Pairing of 36 active electrons in Hückel levels of a truncated icosahedron: quasi-spin bounds

Above a frozen core, the model keeps six levels (g_u, g_g+h_g, h_u, t_1u, t_1g, h_g) at ε = 0, 0.56, 0.94, 1.7, 1.94, 2.86 (in model units), with room for 4, 9, 5, 3, 3, 5 time-reversed pairs. Of the 36 electrons, one in t_1u and one in t_1g stay unpaired (seniority 2), and their fixed energy 3.64 is left out. With p_j pairs in level j, and S₊ = Σ S_j₊ creating a pair in any state,
H = 1.12 p₂ + 1.88 p₃ + 3.4 p₄ + 3.88 p₅ + 5.72 p₆ − G S₊S₋, G = 0.15.
Bound the lowest energy E in this sector.

Bounds are rounded outwards (lower ones down, upper ones up), and the terms that go into them to the safe side. Gaps come from the printed numbers, unless stated otherwise.

Blocking leaves Ω = 4, 9, 5, 2, 2, 5 places for 17 pairs. The levels are quasi-spins 2, 9/2, 5/2, 1, 1, 5/2, with S_j₊S_j₋ = p_j(Ω_j − p_j + 1). The Fermi sea p = (4, 9, 4, 0, 0, 0) gives E ≤ 17.6 − 0.15·(4·1 + 9·1 + 4·2) = 14.45. The total quasi-spin is ≤ 27/2, so its Casimir gives S₊S₋ ≤ 17·11 = 187 and E ≥ 17.6 − 0.15·187 = −10.45. The state φ that attains 187 fills each level to 17/27, and has energy (17/27)·62.64 − 28.05 ≤ 11.39.

Schur complement. The state φ draws 17 of 27 places without replacement, so its energy variance is (17·10/26)·[245.7824/27 − (62.64/27)²] ≤ 24.328. Orthogonal to φ the quasi-spin is ≤ 25/2, so S₊S₋ ≤ 16·10 and H ≥ 17.6 − 0.15·160 = −6.4. The lower root of (11.39 − E)(−6.4 − E) = 24.328 gives E ≥ −7.68.

Cauchy–Schwarz. Here the hole ordering S₊S₋ = S₋S₊ + 7 does better. With weights w = 0.13, 0.3, 0.17, 0.1, 0.1, 0.2 of sum 1, S₋S₊ ≤ Σ S_j₋S_j₊/w_j, so H ≥ Σ f_j(p_j) − 1.05 with convex f_j:
f₁ = −(0.15/0.13)(p + 1)(4 − p), increments −2.31, 0, 2.31, 4.62
f₂ = 1.12 p − (0.15/0.3)(p + 1)(9 − p), increments −2.38, −1.38, −0.38, 0.62, …, 5.62
f₃ = 1.88 p − (0.15/0.17)(p + 1)(5 − p), increments −0.77, 1.00, 2.76, 4.53, 6.29
f₄ = 3.4 p − (0.15/0.1)(p + 1)(2 − p), increments 3.40, 6.40
f₅ = 3.88 p − (0.15/0.1)(p + 1)(2 − p), increments 3.88, 6.88
f₆ = 5.72 p − (0.15/0.2)(p + 1)(5 − p), increments 3.47, 4.97, 6.47, 7.97, 9.47
The 17 smallest increments end at 4.53 (next: 4.62) and give p = (3, 7, 4, 1, 1, 1), so E ≥ −4.616 − 0.16 + 3.108 + 0.4 + 0.88 − 0.28 − 1.05 ≥ −1.72.

Two-level pieces. Write H as a sum of five pieces, each with one step of the spectrum and a share of G, so that E is at least the sum of their minima. With q pairs above level k, a piece is tridiagonal in q, for two quasi-spins that Perron–Frobenius makes maximal.
k | piece | quasi-spins | q | lowest ≥
1 | 1.12 q − 0.0015 S₊S₋ | 2, 23/2 | 13 to 17 | 14.338
2 | 0.76 q − 0.027 S₊S₋ | 13/2, 7 | 4 to 14 | 0.407
3 | 1.52 q − 0.0555 S₊S₋ | 9, 9/2 | 0 to 9 | −4.156
4 | 0.48 q − 0.0165 S₊S₋ | 10, 7/2 | 0 to 7 | −1.668
5 | 1.84 q − 0.0495 S₊S₋ | 11, 5/2 | 0 to 5 | −6.024
Piece 1 has diagonal (14.3395, 15.461, 16.5885, 17.722, 18.8615) and off-diagonal −0.0015·(√560, √810, √768, √476). Shifted by −14.338, its pivots are 0.00150, 0.283, 2.24, 3.38, 4.5 > 0.
Piece 4 has diagonal (−1.122, −0.9555, −0.723, −0.4245, −0.06, 0.3705, 0.867, 1.4295) and off-diagonal −0.0165·(√476, √960, √1350, √1568, √1560, 36, √770). Shifted by 1.668, its pivots are 0.546, 0.475, 0.395, 0.313, 0.244, 0.296, 1.34, 2.9 > 0.
Piece 5 has diagonal (−5.049, −3.9515, −2.656, −1.1625, 0.529, 2.4185) and off-diagonal −0.0495·(√510, √896, √1080, √1008, √650). Shifted by 6.024, its pivots are 0.975, 0.791, 0.592, 0.391, 0.231, 1.6 > 0.
Summing all five, E ≥ 2.89.

Barta. No off-diagonal element of H is positive, so E is at least the least local energy Hψ/ψ of any ψ > 0. With the amplitude Π x_j^p_j on each placement of the 17 pairs, Hψ/ψ = Σ 2ε_j p_j − G[17 + (Σ p_j/x_j)(Σ (Ω_j − p_j) x_j)]. For x = 1, 0.841, 0.736, 0.438, 0.399, 0.295, the five lowest of the 1,106 fillings p and the highest are
(4, 9, 2, 2, 0, 0): 20.64 − 0.15·(17 + 21.986·4.481) ≥ 3.31
(4, 9, 0, 2, 2, 0): 24.64 − 0.15·(17 + 24.281·5.155) ≥ 3.31
(4, 9, 4, 0, 0, 0): 17.6 − 0.15·(17 + 20.137·3.885) ≥ 3.31
(0, 3, 5, 2, 2, 5): 55.92 − 0.15·(17 + 36.889·9.046) ≥ 3.31
(3, 0, 5, 2, 2, 5): 52.56 − 0.15·(17 + 36.322·8.569) ≥ 3.32
(0, 8, 5, 0, 0, 4): 41.24 − 0.15·(17 + 29.866·6.81) ≥ 8.18
So E ≥ 3.31.

The projected BCS state (S₁₊ + 0.78 S₂₊ + 0.65 S₃₊ + 0.42 S₄₊ + 0.37 S₅₊ + 0.23 S₆₊)¹⁷|blocked⟩/17! has a squared norm of about 0.786, the t¹⁷ coefficient of (1 + t)⁴ (1 + 0.6084 t)⁹ (1 + 0.4225 t)⁵ (1 + 0.1764 t)² (1 + 0.1369 t)² (1 + 0.0529 t)⁵. It has ⟨p⟩ ≈ 3.43, 7.05, 3.56, 0.995, 0.862, 1.10 and, from unrounded values, Σ 2ε_j⟨p_j⟩ ≤ 27.5942 and ⟨S₊S₋⟩ ≥ 148.9336, so E ≤ 27.5942 − 0.15·148.9336 ≤ 5.255. Barta's least and greatest local energies Hψ/ψ for a converged ψ > 0 (1,106 components, 50 ms) give 5.242 ≤ E ≤ 5.243, with ⟨p⟩ ≈ 3.44, 7.08, 3.56, 0.998, 0.852, 1.07. That upper bound is a gain of 9.207 on the sea, of which this projected state misses 0.13%.

The column G = 0.15 gives the gap from each lower bound above to 5.243, as a share of that gain. The other two use their own gains, and retuned, unrounded bounds.
method | G = 0.0375 | G = 0.15 | G = 0.6 | time
Casimir | 2122% | 170% | 26% | <1 ms
Schur | 2156% | 140% | 8.8% | <1 ms
Cauchy–Schwarz | 577% | 76% | 37% | 70 ms
two-level pieces | 280% | 26% | 1.1% | 0.2 s
Barta | 242% | 21% | 0.82% | 60 ms